3-state Potts model on the simple cubic lattice, with J₁, J₃, J₄ and J₅

The infinite simple cubic lattice consists of the integer points (x, y, z), with metric R² = x² + y² + z². Each site has one of 3 colours s, and H = Σ J δ(sᵢ, sⱼ), counting each pair once, with couplings labelled by symmetry class.

class | R² | example | pairs per site
1 | 1 | (0,0,0) to (1,0,0) | 3
3 | 3 | (0,0,0) to (1,1,1) | 4
4 | 4 | (0,0,0) to (2,0,0) | 3
5 | 5 | (0,0,0) to (2,1,0) | 12

Bound the ground-state energy per site, E₀, for (J₁, J₃, J₄, J₅) = (4, 2, −3, −2), (3, 1, 1, −1), (−8, 2, 1, −1), (3, −2, 1, 1) and (−4, 1, 1, 2).

With spatial averages P = ⟨δ(sᵢ, sⱼ)⟩, the energy per site is E = 3J₁P₁ + 4J₃P₃ + 3J₄P₄ + 12J₅P₅. An inequality that holds in every state of a small cluster can be averaged over all the cluster's symmetry images. That makes it a linear constraint on these moments in any configuration, periodic or not. Below, a, b, c, … are the values on a cluster's sites, in order, and brackets give the classes of their pairs. Each step adds a constraint that the last optimum violates, and minimizes E again. The steps were picked from a wider search, with the final certificate known.

For (4, 2, −3, −2), E = 12P₁ + 8P₃ − 9P₄ − 24P₅. Term by term, E ≥ −33 at the moments (P₁, P₃, P₄, P₅) = (0, 0, 1, 1).
On the right triangle a (0,0,0), b (2,0,0), c (0,1,0) [ac in class 1; ab in 4; bc in 5], weights 1, −1, 1 give ⟨Σ N²⟩ = 3 + 2P₁ − 2P₄ − 2P₅ ≥ 1, or L₁ = 1 + P₁ − P₄ − P₅ ≥ 0. Here N is the total weight of the sites of one colour, and 3 integers with a given sum have the least Σ N² when as equal as possible. It was −1 at the last optimum; now linear programming gives E ≥ −24 at (0, 0, 0, 1).
On the triangle a (0,0,0), b (2,0,0), c (1,2,0) [ab in 4; ac, bc in 5], weights 1, 1, −1 give ⟨Σ N²⟩ = 3 + 2P₄ − 4P₅ ≥ 1, or L₂ = 1 + P₄ − 2P₅ ≥ 0. It was −1; now E ≥ −21 at (1, 0, 1, 1).
On the tetrahedron a (1,1,0), b (0,−1,0), c (2,0,0), d (0,0,1) [da in 3; ab, bc, cd in 5], one of a = b, b = c, c = d, d ≠ a must fail. Their failure rates obey 3(1 − P₅) + (P₃) ≥ 1, or L₃ = 2 + P₃ − 3P₅ ≥ 0. It was −1; now E ≥ −19 at (0, 0, 1/3, 2/3).
On the tetrahedron a (0,0,0), b (1,0,0), c (2,1,0), d (0,1,1) [ab in 1; ad, bc in a further class 2, with R² = 2; bd in 3; ac, cd in 5], weights 1, 1, −1, 1 give ⟨Σ N²⟩ = 4 + 2P₁ + 2P₃ − 4P₅ ≥ 1+1, or L₄ = 1 + P₁ + P₃ − 2P₅ ≥ 0. It was −1/3; now E ≥ −18 at (1/3, 0, 2/3, 2/3).
On a (0,0,0), b (1,0,0), c (2,1,0), d (2,0,1), e (0,1,1) [ab in 1; ae, bc, bd, cd in 2; be in 3; ac, ad, ce, de in 5], weights 1, 1, −1, −1, 1 give ⟨Σ N²⟩ = 5 + 2P₁ + 2P₃ − 8P₅ ≥ 1, or L₅ = 2 + P₁ + P₃ − 4P₅ ≥ 0. It was −1/3; now E ≥ −17 at (2/3, 0, 1, 2/3).
The certificate is E + 17 = 9L₁ + L₃ + 3L₅ + 4P₃, in which no term is negative. From above, a search of periodic cells suggests colour 1 where z ≡ 0 mod 2; otherwise colour 2 (2-site cell). Per cell 4 of 6, 0 of 8, 6 of 6 and 16 of 24 pairs are alike, which matches the optimum, so E₀ = −17.
Relative to the ordering energy (a uniformly random configuration’s energy minus this one’s), −13/3 + 17 = 38/3, the gap went 126%, 55%, 32%, 16%, 7.9%, 0, and dropping one constraint reopens it to 32% (L₁) or 7.9% (L₅). Dropping just L₃ costs nothing. For general couplings the multipliers are −3J₄ on L₁, −4J₁ − 3J₄ − 4J₅ on L₃, 3J₁ + 3J₄ on L₅ and J₁ + 4J₃ + 4J₅ on P₃. Varying J₃ alone, the proof holds for J₃ ≥ 1. Below 1 the structure is beaten by colour 1 everywhere, with moments (1, 1, 1, 1).

For (3, 1, 1, −1), E = 9P₁ + 4P₃ + 3P₄ − 12P₅. With L₁ to L₅, E ≥ −6 at (0, 0, 0, 1/2).
On the tetrahedron a (−1,0,0), b (1,0,0), c (0,−1,1), d (0,1,1) [ac, ad, bc, bd in 3; ab, cd in 4], unit weights give ⟨Σ N²⟩ = 4 + 8P₃ + 4P₄ ≥ 4+1+1, or L₆ = −1 + 4P₃ + 2P₄ ≥ 0. It was −1; now E ≥ −11/2 at (0, 1/5, 1/10, 11/20).
On a (−1,−1,0), b (0,0,0), c (1,0,0), d (0,1,0) [bc, bd in 1; ab, cd in 2; ac, ad in 5], weights −1, 1, 1, 1 give ⟨Σ N²⟩ = 4 + 4P₁ − 4P₅ ≥ 1+1, or L₇ = 1 + 2P₁ − 2P₅ ≥ 0. It was −1/10; now E ≥ −81/16 at (1/16, 3/16, 1/8, 9/16).
On a (0,0,−1), b (0,−1,0), c (1,0,0), d (2,0,0), e (0,1,0), f (0,0,1) [cd in 1; ab, ac, ae, bc, bf, ce, cf, ef in 2; af, be in 4; ad, bd, de, df in 5], weights 1, 1, −1, −2, 1, 1 give ⟨Σ N²⟩ = 9 + 4P₁ + 4P₄ − 16P₅ ≥ 1, or L₈ = 2 + P₁ + P₄ − 4P₅ ≥ 0. It was −1/16; now E ≥ −5 at (0, 1/4, 0, 1/2).
The certificate is E + 5 = L₆ + 4L₇ + L₈. Take colour 1 where x + y − z ≡ 0 mod 3; colour 2 for 1; otherwise colour 3 (3-site cell). Per cell 0 of 9, 3 of 12, 0 of 9 and 18 of 36 pairs are alike, which matches the optimum, so E₀ = −5.
Relative to the ordering energy, 4/3 + 5 = 19/3, the gap went 16%, 7.9%, 0.99%, 0, and dropping one constraint reopens it to 16% (L₆), 5.3% (L₇) or 0.99% (L₈). The simpler choice of colour 1 where z ≡ 0 mod 2; otherwise colour 2 (2-site cell) has moments (2/3, 0, 1, 2/3), so the certificate's nonzero terms are L₆ = 1, L₇ = 1 and L₈ = 1, and it lies 1 + 4·1 + 1 = 6 above the lower bound.

For (−8, 2, 1, −1), E = −24P₁ + 8P₃ + 3P₄ − 12P₅. With L₁ to L₈, E ≥ −245/8 at (1, 1/16, 3/8, 11/16).
On the tetrahedron a (0,0,0), b (1,0,0), c (0,1,0), d (1,1,1) [ab, ac in 1; bc, bd, cd in 2; ad in 3], weights −2, 2, 2, −1 give ⟨Σ N²⟩ = 13 − 16P₁ + 4P₃ ≥ 1, or L₉ = 3 − 4P₁ + P₃ ≥ 0. It was −15/16; now E ≥ −25 at (1, 1, 1, 1).
The certificate is E + 25 = 3L₂ + 2L₃ + 6L₉. Take colour 1 everywhere. Per cell 3 of 3, 4 of 4, 3 of 3 and 12 of 12 pairs are alike, which matches the optimum, so E₀ = −25.
Relative to the ordering energy, −25/3 + 25 = 50/3, the gap went 34%, 0, and dropping one constraint reopens it to 6.1% (L₂), 0.71% (L₃) or 34% (L₉). For general couplings the multipliers are 3J₄ on L₂, −2J₄ − 4J₅ on L₃, 4J₃ + 2J₄ + 4J₅ on L₉ and −3J₁ − 16J₃ − 8J₄ − 16J₅ on (1 − P₁). Varying J₅ alone, the proof holds for −5/2 ≤ J₅ ≤ −1.

For (3, −2, 1, 1), E = 9P₁ − 8P₃ + 3P₄ + 12P₅. With L₁ to L₉, E ≥ −8 at (0, 1, 0, 0).
On (0,0,0), (2,0,0), (1,1,1) [ac, bc in 3; ab in 4], weights 1, 1, −1 give ⟨Σ N²⟩ = 3 − 4P₃ + 2P₄ ≥ 1, or L₁₀ = 1 − 2P₃ + P₄ ≥ 0. It was −1; now E ≥ −5 at (0, 1, 1, 0).
On a (0,0,−1), b (2,0,0), c (0,1,0), d (1,2,0), e (1,1,1) [ac, cd, ce, de in 2; be in 3; ab, bc, bd in 5; ad, ae in a further class 6, with R² = 6], weights 1, 2, 1, 1, −1 give ⟨Σ N²⟩ = 8 − 4P₃ + 12P₅ ≥ 4+1+1, or L₁₁ = 1 − 2P₃ + 6P₅ ≥ 0. It was −1; now E ≥ −4 at (0, 1/2, 0, 0).
On a (−1,0,0), b (0,0,0), c (1,0,0), d (0,2,0) [ab, bc in 1; ac, bd in 4; ad, cd in 5], unit weights give ⟨Σ N²⟩ = 4 + 4P₁ + 4P₄ + 4P₅ ≥ 4+1+1, or L₁₂ = −1 + 2P₁ + 2P₄ + 2P₅ ≥ 0. It was −1; now E ≥ −25/7 at (0, 5/7, 3/7, 1/14).
On a (0,0,0), b (1,0,0), c (0,1,0), d (0,0,1), e (1,1,1) [ab, ac, ad in 1; bc, bd, be, cd, ce, de in 2; ae in 3], weights 2, 1, 1, 1, −1 give ⟨Σ N²⟩ = 8 + 12P₁ − 4P₃ ≥ 4+1+1, or L₁₃ = 1 + 6P₁ − 2P₃ ≥ 0. It was −3/7; now E ≥ −49/16 at (1/16, 11/16, 3/8, 1/16).
On a (0,0,0), b (1,0,0), c (2,0,0), d (0,1,0), e (0,0,1), f (1,1,1) [ab, ad, ae, bc in 1; bd, be, bf, de, df, ef in 2; af, cf in 3; ac in 4; cd, ce in 5], weights 1, 1, 1, 1, 1, −1 give ⟨Σ N²⟩ = 6 + 8P₁ − 4P₃ + 2P₄ + 4P₅ ≥ 4+1+1, or L₁₄ = 4P₁ − 2P₃ + P₄ + 2P₅ ≥ 0. It was −5/8; now E ≥ −22/13 at (3/13, 8/13, 3/13, 1/26).
On a (0,0,0), b (1,1,0), c (2,1,0), d (1,2,0), e (1,0,1), f (2,0,1), g (0,1,1), k (0,2,1), l (1,0,2), m (0,1,2), with [ab] for δ(a, b), add these lines, whose means follow the arrows:
  3([bc] + [bd] + [ef] + [el] + [gk] + [gm]) → 18P₁
  −8([bf] + [bk] + [ce] + [dg] + [em] + [gl]) → −48P₃
  17([bl] + [bm] + [cg] + [de] + [ek] + [fg]) + 16([ac] + [ad] + [af] + [ak] + [al] + [am]) → 198P₅
  6([cf] + [dk] + [lm]) + 4([ab] + [ae] + [ag]) − 4([be] + [bg] + [eg]) − 6([cd] + [fl] + [km]) → 0, in class 2
Over 3¹⁰ states the least sum is −12, so L₁₅ = 2 + 3P₁ − 8P₃ + 33P₅ ≥ 0. It was −25/26; now E ≥ −3/2 at (1/6, 1, 1, 1/6).
The certificate is E + 3/2 = (41/42)L₁₀ + (29/14)L₁₄ + (5/21)L₁₅ + (1/21)(1 − P₄). Take colour 1 at (0,0,0); colour 2 at (0,0,1); otherwise colour 3, with periods (1,1,1), (1,−1,1), (−1,1,1) (4-site cell). Per cell 2 of 12, 16 of 16, 12 of 12 and 8 of 48 pairs are alike, which matches the optimum, so E₀ = −3/2.
Relative to the ordering energy, 16/3 + 3/2 = 41/6, the gap went 95%, 51%, 37%, 30%, 23%, 2.8%, 0, and dropping one constraint reopens it to 11% (L₁₀), 17% (L₁₄) or 2.8% (L₁₅). As P₁ = 1/6 − (25/126)L₁₀ + (11/42)L₁₄ − (1/63)L₁₅ + (4/63)(1 − P₄), any configuration within ε of E₀ has 1/6 − (25/123)ε ≤ P₁ ≤ 1/6 + (4/3)ε.

For (−4, 1, 1, 2), E = −12P₁ + 4P₃ + 3P₄ + 24P₅. With L₁ to L₁₅, E ≥ −35/4 at (13/16, 1/4, 0, 0).
On (0,0,0), (1,0,0), (2,0,0) [ab, bc in 1; ac in 4], weights 1, −1, 1 give ⟨Σ N²⟩ = 3 − 4P₁ + 2P₄ ≥ 1, or L₁₆ = 1 − 2P₁ + P₄ ≥ 0. It was −5/8; now E ≥ −15/2 at (3/4, 0, 1/2, 0).
On the sites of L₁, weights −1, 1, 1 give ⟨Σ N²⟩ = 3 − 2P₁ − 2P₄ + 2P₅ ≥ 1, or L₁₇ = 1 − P₁ − P₄ + P₅ ≥ 0. It was −1/4; now E ≥ −20/3 at (2/3, 1/12, 1/3, 0).
On the sites of L₈, weights 1, 1, −1, 2, 1, 1 give ⟨Σ N²⟩ = 9 − 4P₁ + 4P₄ + 16P₅ ≥ 4+4+1, or L₁₈ = −P₁ + P₄ + 4P₅ ≥ 0. It was −1/3; now E ≥ −66/13 at (9/13, 3/52, 5/13, 1/13).
On a (0,0,0), b (1,0,0), c (2,0,0), d (0,2,0), e (1,2,0), f (2,2,0), g (1,0,2), add:
  −([ab] + [bc]) − 2([de] + [ef]) → −6P₁
  2([ac] + [df]) − ([ad] + [cf]) − 2[be] → 0, in class 4
  3([ae] + [ce]) + 2([ag] + [bd] + [bf] + [cg]) → 14P₅
  2[eg] − ([af] + [cd]) → 0, in a further class 7, with R² = 8
Over 3⁷ states the least sum is −2, so L₁₉ = 1 − 3P₁ + 7P₅ ≥ 0. It was −7/13; now E ≥ −62/19 at (11/19, 13/76, 3/19, 2/19).
On a (0,0,0), b (1,0,0), c (2,0,0), d (0,1,0), e (1,1,0), f (2,1,0), g (0,2,0), k (1,2,0), l (2,2,0), m (1,1,2), add:
  −2([be] + [de] + [ef] + [ek]) → −8P₁
  [bk] + [df] − [em] → P₄
  [af] + [ak] + [bg] + [bl] + [bm] + [cd] + [ck] + [dl] + [dm] + [fg] + [fm] + [km] → 12P₅
  [bd] + [bf] + [dk] + [fk] − ([ae] + [ce] + [eg] + [el]) → 0, in class 2
Over 3¹⁰ states the least sum is −3, so L₂₀ = 3 − 8P₁ + P₄ + 12P₅ ≥ 0. It was −4/19; now E ≥ −78/25 at (13/25, 3/20, 1/5, 2/25).
On a cluster of 12 sites, optimized weights (not listed), checked on all 3¹² states, give L₂₁ = 4 − 39P₁ + 24P₃ + 11P₄ + 72P₅ ≥ 0. It was −118/25; now E ≥ −7/3 at (13/25, 26/75, 1/5, 2/25).
The certificate is E + 7/3 = (5/6)L₁₈ + (2/3)L₁₉ + (1/3)L₂₀ + (1/6)L₂₁. Take colour 1 at (0,0,−1), (1,1,−1), (0,0,0), (3,0,0), (0,3,0), (0,0,1), (3,0,1), (0,3,1), (0,0,2), (3,0,2), (1,1,2), (2,1,2), (1,2,2), (0,3,2), (1,1,3), (1,1,4); colour 2 at (1,0,−1), (0,1,−1), (1,0,0), (2,0,0), (1,3,0), (1,0,1), (2,0,1), (1,3,1), (1,0,2), (2,0,2), (0,1,2), (3,1,2), (0,2,2), (1,3,2), (0,1,3), (0,1,4); otherwise colour 3, with periods (4,0,0), (0,4,0), (2,2,3) (48-site cell). Per cell 88 of 144, 56 of 192, 32 of 144 and 104 of 576 pairs are alike, and the moments are (11/18, 7/24, 2/9, 13/72), so −7/3 ≤ E₀ ≤ −7/6. The gap, (5/6)·(1/3) + (2/3)·(31/72) + (1/3)·(1/2) + (1/6)·(47/18) = 7/6, comes from L₁₈ = 1/3, L₁₉ = 31/72, L₂₀ = 1/2 and L₂₁ = 47/18. The search did not close it.
Relative to the ordering energy, 19/3 + 7/6 = 15/2, the gap went 101%, 84%, 73%, 52%, 28%, 26%, 16%, and dropping one constraint widens it to 18% (L₁₈), 18% (L₁₉) or 26% (L₂₁). Dropping another loses only 0.94% (L₂₀) of that energy. The simpler choice of colour 1 where 3y + 2z ≡ 0, 1, 3, 10 mod 12; colour 2 for 2, 4, 5, 7; otherwise colour 3 (12-site cell) has moments (2/3, 1/4, 1/3, 5/24), so the certificate's nonzero terms are L₁₈ = 1/2, L₁₉ = 11/24, L₂₀ = 1/2 and L₂₁ = 8/3, and it lies (5/6)·(1/2) + (2/3)·(11/24) + (1/3)·(1/2) + (1/6)·(8/3) = 4/3 above the lower bound.

The searches whose results were kept took 6 s.